Bounds on the strength of the ¹A₁ → ¹B₂ line of thioketene

Thioketene, H₂CCS, is planar (yz), with C–C′–S in that order along the twofold axis z. It has C–H = 1.09 Å, C–C′ = 1.31 Å, C′–S = 1.56 Å and ∠HCC′ = 121°. Ĥ is the Coulomb Hamiltonian of 16 electrons (14 more are frozen) in 11 orbitals: 6a₁² 7a₁² 8a₁² 2b₂² 9a₁² 2b₁² 3b₂² 3b₁² of Hartree–Fock (RHF) in cc-pVDZ, and the lowest 3 of the 6 virtual combinations closest to the STO-3G space. Its rounded integrals define a finite-basis problem, not the continuum one. Energies are in mEh, with totals counted from E(RHF) = −474.381 Eh. The Fock levels are 6a₁ −1111 (42% on C′), 7a₁ −990 (33% on C′), 8a₁ −711 (44% on C), 2b₂ −623 (49% on C), 9a₁ −585 (65% on S), 2b₁ −499 (46% on C′), 3b₂ −423 (65% on S), 3b₁ −326 (56% on S), 4b₂ 145 (58% on C′), 4b₁ 273 (49% on C′) and 10a₁ 463 (46% on S). Percentages are uncertified weights of orbitals on sets of like atoms and, below, of vectors in excitations i → a of the RHF determinant (only the largest are listed). The active orbitals are then relaxed to minimize the mean energy of the two states below (CASSCF), and keep their names.

ψ₀ is the lowest of 2377 ¹A₁ states and ψ₁ the lowest of 2250 ¹B₂ states (in C₂v), ω above it. Bound T = |⟨ψ₁|Σy|ψ₀⟩|, with the sum over electrons, in bohr, and this component's oscillator strength f = ⅔ωT² (ω in Eh), given sharp floors under the next level of each symmetry. The trial pairs φ₀, φ₁ start from the determinant with RHF's occupations and its best combination of single excitations (rank 0/1), and are improved by configuration interaction up to the given excitation ranks. Bounds are rounded outwards. Widths are taken from the printed bounds; other table entries, intermediate steps and diagnostics use unrounded values.

As an exception, the bounds on f come from the printed ones on T and ω. The sines s₀ and s₁ and the margin e are rounded up.

ψ₁ is 86% 9a₁ → 4b₂. The second levels, rounded down and proved by untimed Cholesky factorizations, are β = 157 for ¹A₁ (54% 3b₂ → 4b₂) and 378 for ¹B₂ (69% 8a₁ → 4b₂). Filling the highest eigenvalues of y in these orbitals, 1.22, 1.06, 0.84, 0, 0, 0, 0 and 0, with 16 electrons gives ‖Σy‖ ≤ 6.3.

A trial state with mean energy E and spread σ is within an angle tan θ ≤ σ/(β − E) of its target; call the resulting sines s₀ and s₁. Let t = |⟨φ₁|Σy|φ₀⟩|, and let Δ_j = √(‖Σy φ_j‖² − t²) be the size of whatever else the operator makes of φ_j. Splitting each ψ along and across its φ, Cauchy–Schwarz puts T within e = s₁Δ₀ + s₀Δ₁ + s₀s₁‖Σy‖ of t cos θ₀ cos θ₁.

At rank 4/5, tan θ₀ ≤ 26.02/(157 + 90.92) and tan θ₁ ≤ 10.58/(378 − 239.85), so s₀ = 0.105 and s₁ = 0.0764. There t = 0.4085, Δ₀ = 1.17 (77% 8a₁ → 4b₂ and 9.4% 7a₁ → 4b₂) and Δ₁ = 0.972 (40% 8a₁ 9a₁ → 4b₂² and 20% 9a₁² → 4b₂²). So e = 0.0764×1.17 + 0.105×0.972 + 0.105×0.0764×6.3 ≈ 0.242, and T lies between 0.9916×0.4085 − e and 0.4085 + e, in [0.16, 0.65]. Temple's corrections σ²/(β − E) are 2.73 and 0.811, which put ω in [329.9, 333.6] about E₁ − E₀ = 330.77.
trial pair | dimensions | ms | t | Δ₀ | Δ₁ | s₀ | s₁ | T | ω | f
rank 0/1 | 1/6 | 0.3 | 0.4243 | 1.20 | 1.08 | 0.914 | 0.996 | [0, 8.4] | [−3367, 1102] | ≤ 52
rank 2/3 | 97/428 | 8 | 0.4021 | 1.18 | 0.982 | 0.463 | 0.613 | [0, 3.4] | [249, 395] | [0, 3.1]
rank 3/4 | 449/1206 | 140 | 0.4092 | 1.17 | 0.974 | 0.360 | 0.316 | [0, 1.9] | [312, 364] | [0, 0.88]
rank 4/5 | 1281/1962 | 700 | 0.4085 | 1.17 | 0.972 | 0.105 | 0.0764 | [0.16, 0.65] | [329.9, 333.6] | [0.005, 0.094]
rank 5/6 | 2049/2250 | 2600 | 0.4084 | 1.17 | 0.972 | 0.0426 | <10⁻⁷ | [0.366, 0.450] | [330.92, 331.38] | [0.029, 0.045]

At rank 4/5, 42% of e comes from the lower state's angle alone; the upper state is 138 below its β, and the lower one 248. At rank 5/6, where one trial state is all but exact, T's interval, of first order in the errors, is 21% of its middle wide, while ω's, of second order, is 0.14%. This space has no diffuse or outer correlating orbitals, so the real line can lie far from the model's. The starting pair gives f = 0.0409, inside the enclosure.

Varying C–C′, with new orbitals, rank 5/6 gives (omitting any geometry where the exact T or ω is too small, or ψ₁ is far from the starting φ₁):
C–C′ | upper state | s₀ | s₁ | T | ω
1.10 Å | 87% 9a₁ → 4b₂ | 0.0357 | <10⁻⁷ | [0.439, 0.519] | [342.04, 342.37]
1.31 Å | 86% 9a₁ → 4b₂ | 0.0426 | <10⁻⁷ | [0.366, 0.450] | [330.92, 331.38]
1.50 Å | 85% 9a₁ → 4b₂ | 0.0627 | <10⁻⁷ | [0.26, 0.39] | [312.20, 313.14]
1.80 Å | 76% 9a₁ → 4b₂ | 0.110 | <10⁻⁷ | [0.05, 0.27] | [281.7, 284.2]

The energy ω falls at each step from 1.10 Å to 1.80 Å.